Bosons at fillings 1/2, 3 and 10 of the lowest Landau level, above a metal gate and a contact force

Spinless bosons on the infinite plane are confined to the lowest Landau level, with ν particles per flux quantum. Lengths are in magnetic lengths. A metal plane at distance 0.6 gives each charge an opposite image. The pair potential is v(r) = 0.5 × (1/r − 1/√(r² + 1.44)), with transform v̂(k) = 0.5 × 2π(1 − exp(−1.2k))/k. A contact force adds the pseudopotential V₀ = 1. We bound ε, the least interaction energy per particle less the uniform mean field, in this projected model.

Bounds are rounded outwards: lower ones and their terms down, and upper ones (the trial states' energies) up. Gaps and percentages come from the printed numbers.

The guiding centres Rⱼ have a structure factor s = ⟨|Σⱼ exp(ik·Rⱼ)|²⟩/N ≥ 0, averaged over angles and without the mean density's peak. Write x = k² and [f] = ∫s f exp(−x/2) dx. A particle has on average aₘ = 2ν − 2(−1)ᵐ + [Lₘ] ≥ 0 partners of relative angular momentum m, with Laguerre's Lₘ(x). The statistics make aₘ = 0 for odd m. With U = 1 + v̂/(4π), ε = ε₀ + [U]/2, where ε₀ = −½∫U exp(−x/2) dx = −1.1652, rounded down. Since s ≥ 0, any W ≤ U has [W] ≤ [U]. A certificate is a W whose moment the constraints bound from below. Interval arithmetic proves each inequality for all x > 0.

ν = 1/2.
W = 1.14L₀ + 0.01L₁ = 1.15 − 0.01x ≤ U

x | 0.5 | 1 | 2 | 4 | 7 | 10 | 15
U | 1.202 | 1.175 | 1.144 | 1.114 | 1.091 | 1.077 | 1.064
W | 1.145 | 1.140 | 1.130 | 1.110 | 1.080 | 1.050 | 1.000

So [W] = 2.26 − 2.3ν + 1.14a₀, and ε ≥ −1.1652 + 0.5550 = −0.6102.

ν = 3.
W = −0.195L₁ + 0.025L₃ = −0.17 + 0.12x + 0.075x²/2 − 0.025x³/6 ≤ U

x | 0.5 | 1 | 2 | 4 | 7.4 | 10 | 15
U | 1.202 | 1.175 | 1.144 | 1.114 | 1.088 | 1.077 | 1.064
W | −0.101 | −0.017 | 0.187 | 0.643 | 1.083 | 0.613 | −3.995

So [W] = 0.34 + 0.34ν, and ε ≥ −1.166 + 0.680 = −0.486.

ν = 10. Use the same certificate.

So [W] = 0.34 + 0.34ν, and ε ≥ −1.166 + 1.870 = 0.704.

From above, a condensate with one vortex in each cell of area 2π has ε = νΣU(G²) exp(−G²/2), over nonzero reciprocal vectors. The triangular lattice's first shells, of six each, have G² = 4π/√3 times 1, 3 and 4, where U = 1.089, 1.053 and 1.046. The table sums all shells, unrounded. Laughlin's 1/p state has aₘ = 0 for m < p, so its energy is at most the largest that the constraints then allow.

State | ν = 1/2 | ν = 3 | ν = 10
triangular vortex lattice | 0.087 | 0.53 | 1.74
square vortex lattice | 0.099 | 0.60 | 1.98
Laughlin fluid | −0.530 (1/2) | – | –
domains of Laughlin's 1/2 and a vortex lattice | – | 0.82 (lattice at ν = 13/4) | –

Optimized lower bounds follow, first from the pair constraints up to a given m, and last with one group of them left out.

Constraints | ν = 1/2 | ν = 3 | ν = 10 | Time
s ≥ 0 alone | −1.166 | −1.17 | −1.17 | –
m ≤ 1 | −0.609 | −1.17 | −1.17 | 0.03 s
m ≤ 3 | −0.609 | −0.49 | 0.71 | 0.04 s
m ≤ 5 | −0.608 | −0.45 | 0.77 | 0.05 s
m ≤ 7 | −0.608 | −0.45 | 0.77 | 0.05 s
m ≤ 11 | −0.608 | −0.44 | 0.78 | 0.1 s
m ≤ 15 | −0.608 | −0.44 | 0.78 | 0.1 s
m ≤ 19 | −0.608 | −0.44 | 0.78 | 0.09 s
m ≤ 19 without the statistics' zeros | −0.609 | −1.17 | −1.17 | –
m ≤ 19 without aₘ ≥ 0 | −0.905 | −0.47 | 0.74 | –

With gaps relative to |ε₀|:
At ν = 1/2, −0.608 ≤ ε ≤ −0.530 (6.7%).
At ν = 3, −0.44 ≤ ε ≤ 0.53 (83%).
At ν = 10, 0.78 ≤ ε ≤ 1.74 (82%).

The first amplitudes at the relaxations' optima are uncertified, and 0 means under 0.0005.

m | 0 | 2 | 4 | 6
pseudopotential Vₘ | 1.19 | 0.0153 | 0.00566 | 0.00309
ν = 1/2: aₘ with pair constraints | 0 | 1.58 | 5.18 | 0
ν = 3: aₘ with pair constraints | 5.35 | 19.71 | 0 | 20.59
in the best trial state | 6.96 | 18.39 | 0 | 25.71
ν = 10: aₘ with pair constraints | 21.58 | 62.65 | 0 | 80.25
in the best trial state | 23.19 | 61.31 | 0 | 85.71